A donor and its image at an impenetrable interface

Let r₁ and r₂ be the distances from z = −3 and z = 3 on the axis. An electron is kept to z > 0, with ψ = 0 on the boundary and H = −½∇² + 0.5/r₁ − 1/r₂ (its own image is neglected), in effective atomic units. Enclose E, the lowest level that is odd in y, in the continuum (y, z) plane.

Bounds are rounded outwards (lower ones down, upper ones up), as are the least and greatest ratios before they are added. Gaps come from the printed numbers.

Removing the wall and the repulsion gives E ≥ −2/9.

With ξ, η = (r₁ ± r₂)/6 and ψ = y f(ξ)g(η), 2r₁r₂(H − ε)ψ/ψ = α(ξ) + β(η), where
  αf = (1 − ξ²)f″ − 3ξf′ − (18εξ² + 3ξ)f,
  βg = (η² − 1)g″ + 3ηg′ + (18εη² − 9η)g.
For positive f and g that vanish at the wall, min α + min β ≥ 0 proves E ≥ ε, and max α + max β ≤ 0 proves E ≤ ε, since (H − ε)ψ/ψ then has one sign (Barta). Write ε = −p²/18. Put t = (ξ − 1)/(ξ + 1) in f and η = 1 − t in g, with derivatives in t from now on. The form f = e^(−pξ)(ξ + 1)^σ u(t), with σ = 1.5/p − 1.5, keeps α bounded. When a quotient's numerator and denominator are expanded in t^j(1 − t)^(n − j), it is a weighted mean of the ratios of their coefficients.

At p = 1.57:
  49298αu = −(49298t − 98596t² + 49298t³)u″ − (73947 − 461881.44t + 78343t²)u′ + (246084.7202 − 1197t)u,
  u = 95 + t,
  α = (23304101.419 + 594251.1602t − 79540t²)/[49298(95 + t)],
  with ratios 23304101.419/4683310 ≈ 4.9760, 47202453.9982/9415918 ≈ 5.0130, 23818812.5792/4732608 ≈ 5.0329.
  βg = −(2t − t²)g″ − (3 − 3t)g′ − (11.4649 − 13.9298t + 2.4649t²)g, and a finite β needs g″(1) = 0,
  g = (1 − t)(11 − 14t + 12t² − 6t³ + 2t⁴) = 11 − 25t + 26t² − 18t³ + 8t⁴ − 2t⁵,
  β = (−51.1139 + 53.7364t − 33.7099t² + 38.4556t³ − 66.0874t⁴ + 42.649t⁵ − 4.9298t⁶)/(11 − 14t + 12t² − 6t³ + 2t⁴),
  with ratios −51.1139/11 ≈ −4.6467, −252.947/52 ≈ −4.8644, −531.7364/107 ≈ −4.9695, −581.298/122 ≈ −4.7647, −382.3245/81 ≈ −4.7201, −147/30 ≈ −4.9000, −21/5 ≈ −4.2000.
Since 4.975 − 4.970 > 0, E ≥ −0.13694.

At p = 1.52:
  722αu = −(722t − 1444t² + 722t³)u″ − (1083 − 6574.76t + 1102t²)u′ + (3350.1788 − 4.875t)u,
  u = 1,
  α = (3350.1788 − 4.875t)/722,
  with ratios 3350.1788/722 ≈ 4.640, 3345.3038/722 ≈ 4.633.
  βg = −(2t − t²)g″ − (3 − 3t)g′ − (11.3104 − 13.6208t + 2.3104t²)g,
  g = (1 − t)(39 − 47t + 37t² − 18t³ + 10t⁴ − 5t⁵ + 2t⁶) = 39 − 86t + 84t² − 55t³ + 28t⁴ − 15t⁵ + 7t⁶ − 2t⁷,
  β = (−183.1056 + 222.8t − 161.768t² − 29.8544t³ + 207.2368t⁴ − 185.6528t⁵ + 12.1712t⁶ + 38.7936t⁷ − 4.6208t⁸)/(39 − 47t + 37t² − 18t³ + 10t⁴ − 5t⁵ + 2t⁶),
  with ratios −183.1056/39 ≈ −4.695, −1242.0448/265 ≈ −4.687, −3729.1248/800 ≈ −4.661, −6575.576/1401 ≈ −4.693, −7387.9472/1560 ≈ −4.736, −5346.5232/1134 ≈ −4.715, −2474.5872/527 ≈ −4.696, −690/144 ≈ −4.792, −84/18 ≈ −4.667.
Since 4.65 − 4.66 < 0, E ≤ −0.12835.

Polynomials fitted to flatten α and β do better, and are checked exactly. Numerical solutions guide the fits and each ε. The ranges are taken at ε ≈ E, and gaps are relative to the free level's binding 2/9 for charge 1. Degree 2 was dropped as too coarse.
degree | range of α | range of β | lower | upper | relative gap | seconds
3 | 4.3e-6 | 1.1 | −0.148 | −0.108 | 0.18 | 0.1
4 | 4.5e-7 | 0.98 | −0.151 | −0.114 | 0.17 | 0.1
6 | 8.5e-9 | 0.041 | −0.1308 | −0.1293 | 0.0068 | 0.1
8 | 2.2e-10 | 0.0019 | −0.130134 | −0.130069 | 2.9e-4 | 0.1
11 | 1.5e-12 | 1.7e-5 | −0.13010205 | −0.13010148 | 2.6e-6 | 0.1
15 | 3.2e-14 | 2.5e-8 | −0.13010176713 | −0.13010176629 | 3.8e-9 | 0.2
α and β approach the separation constants 4.711 and −4.711 (uncertified).

Varying the nucleus's z:
nucleus's z | lower | upper
2.1 | −0.08911 | −0.08910
2.7 | −0.11853 | −0.11852
3 | −0.13011 | −0.13010
4.2 | −0.16018 | −0.16017